Bounds on the spin states of a linear σ bridge between a t₂g¹ ion with an empty e_g orbital and an e_g² ion

The cluster has seven orbitals and five electrons, with model parameters in eV:
- ion A: orbitals xz, yz, xy and z² at ε = 2.5, with z² raised by 2; U = 3, J = 0.5
- ligand L: orbital z at ε = −4; U = 4
- ion B: orbitals z² and x²−y² at ε = 0; U = 3, J = 0.5
Each atom has Σ εᵢnᵢ + U Σ nᵢ↑nᵢ↓, plus Kanamori's (U − 5J/2)nᵢnⱼ − 2J Sᵢ·Sⱼ + J(c†ᵢ↑c†ᵢ↓cⱼ↓cⱼ↑ + h.c.) for each pair of its orbitals. The hopping −t Σσ (c†ᵢσ cⱼσ + h.c.) has t = 0.8 for A(z²)–L(z) and B(z²)–L(z).

E(S) is this finite model's lowest energy with total spin S. Which spin is lowest, and how much of the Hilbert space does a proof need?

Bounds are rounded outwards (lower ones down, upper ones up, after a tiny safety margin that can shift even round values). Differences and percentages come from the printed numbers, and those marked ≤ are rounded up.

Write n(s) for an atom with n electrons and spin s. The atomic multiplets used below are
- A: 1(1/2) at 2.5; 2(1) at 8.5; 2(0) at 9.5; 3(1/2) at 14.363 and 18.137
- L: 0(0) at 0; 1(1/2) at −4; 2(0) at −4
- B: 1(1/2) at 0; 2(1) at 1.5; 2(0) at 2.5; 3(1/2) at 6.5

Sort the states of spin S into classes by the multiplet on each atom. If a state's parts have lengths xₖ, then ⟨H⟩ ≥ Σ fₖxₖ² − 2Σ τₖₗxₖxₗ, where fₖ is class k's atomic energy and τₖₗ, for l < k, is the norm of the hopping between two classes. So this comparison matrix's lowest eigenvalue bounds E(S) from below. H also conserves the parity of the electron count in each of {A(z²), L(z), B(z²)}, A(xz), A(yz), A(xy) and B(x²−y²), so each parity sector can have its own matrix, and E(S) is at least the least of their bounds. Numerically a lowest state lies in (odd, even, even, odd, odd) for S = 1/2 and 3/2. There the matrix has 24 classes for S = 1/2 and 15 classes for S = 3/2, of which the table lists the main ones.

class | A L B | f | τ to earlier rows, S = 1/2 | τ to earlier rows, S = 3/2 | x² at the bound, S = 3/2 | true weight
1 | 1(1/2) 2(0) 2(1) | 0 | – | – | 0.945 | 0.947
2 | 1(1/2) 2(0) 2(0) | 1 | – | no such state | – | –
3 | 2(1) 2(0) 1(1/2) | 4.5 | – | – | 0.001 | 0.0005
4 | 1(1/2) 1(1/2) 3(1/2) | 5 | 0.800 to 1, 0.800 to 2 | 0.800 to 1 | 0.022 | 0.022
5 | 2(0) 2(0) 1(1/2) | 5.5 | – | no such state | – | –
6 | 2(1) 1(1/2) 2(1) | 6 | 0.980 to 1, 0.980 to 3 | 0.980 to 1, 0.980 to 3 | 0.026 | 0.024
7 | 2(0) 1(1/2) 2(1) | 7 | 0.566 to 1, 0.980 to 5 | 0.566 to 1 | 0.006 | 0.006
8 | 2(1) 1(1/2) 2(0) | 7 | 0.980 to 2, 0.566 to 3 | 0.566 to 3 | 0.00002 | <10⁻⁵
9 | 2(0) 1(1/2) 2(0) | 8 | 0.566 to 2, 0.566 to 5 | no such state | – | –
10 | 3(1/2) 1(1/2) 1(1/2) | 14.137 | 0.785 to 3, 0.785 to 5 | 0.785 to 3 | <10⁻⁵ | <10⁻⁵
11 | 2(1) 0(0) 3(1/2) | 15 | 0.800 to 4, 0.980 to 6, 0.566 to 8 | 0.800 to 4, 0.980 to 6, 0.566 to 8 | 0.0003 | 0.0002
12 | 3(1/2) 0(0) 2(1) | 15.863 | 0.187 to 6, 0.108 to 7 | 0.187 to 6, 0.108 to 7 | <10⁻⁵ | <10⁻⁵
13 | 2(0) 0(0) 3(1/2) | 16 | 0.800 to 4, 0.980 to 7, 0.566 to 9 | no such state | – | –
14 | 3(1/2) 0(0) 2(1) | 19.637 | 0.962 to 6, 0.555 to 7, 0.800 to 10 | 0.962 to 6, 0.555 to 7, 0.800 to 10 | 0.0001 | 0.00009
the rest | … | … | … | … | <0.0001 | <0.0001

With their entries unrounded, the whole matrices' lowest eigenvalues are at least −0.3461 and −0.3279. Next, keep all states below a cut in f. Alone they give an upper bound. Keeping their coupling to the rest, whose own block is replaced by floors from its comparison matrix, gives a lower bound. For S = 3/2 the cuts keep 3, 10, 39, 79 and 151 of 224 states. The last row is a verified diagonalization, and the others took 2.0 s in all.

method | E(1/2) | E(3/2)
classes by charge alone | ≥ −0.5921 | ≥ −0.4606
classes by multiplet | ≥ −0.3580 | ≥ −0.3280
classes by multiplet and parity | ≥ −0.3461 | ≥ −0.3279
cut at 1 eV | [−0.347, 0.001] | [−0.328, 0.001]
cut at 3 eV | [−0.347, 0.001] | [−0.328, 0.001]
cut at 6 eV | [−0.333, −0.124] | [−0.328, −0.124]
cut at 10 eV | [−0.3266, −0.3176] | [−0.3235, −0.3182]
cut at 16 eV | [−0.3224, −0.3185] | [−0.3235, −0.3215]
all states | [−0.32233, −0.32232] | [−0.32343, −0.32342]

For S = 3/2 the multiplet bound in the sector shown misses the last row's upper end by 0.00448 eV, or 1.4% of |E(3/2)|, which measures the gain from hopping. Making the true state's couplings between classes all negative changes nothing, so the slack comes from its parts not attaining the norms and floors. The ground state is a quartet, as the same diagonalization puts the spins not shown at or above 3.944 eV, and the doublet is 1.09 to 1.11 meV higher. Given its upper bound, the rows down to the cut at 16 eV already exclude the other spin shown. Comparing the bounds by multiplet and parity with each other would wrongly favour S = 1/2.

With every hopping scaled, the bound by multiplet and parity and a numerical eigenvector give these brackets.

factor | E(1/2) | E(3/2) | width/|E(3/2)|
0.25 | [−0.02092, −0.02080] | [−0.02084, −0.02081] | ≤0.15%
0.5 | [−0.0843, −0.0826] | [−0.08305, −0.08274] | 0.37%
1.5 | [−0.802, −0.698] | [−0.723, −0.703] | 2.8%
2 | [−1.444, −1.188] | [−1.253, −1.201] | 4.3%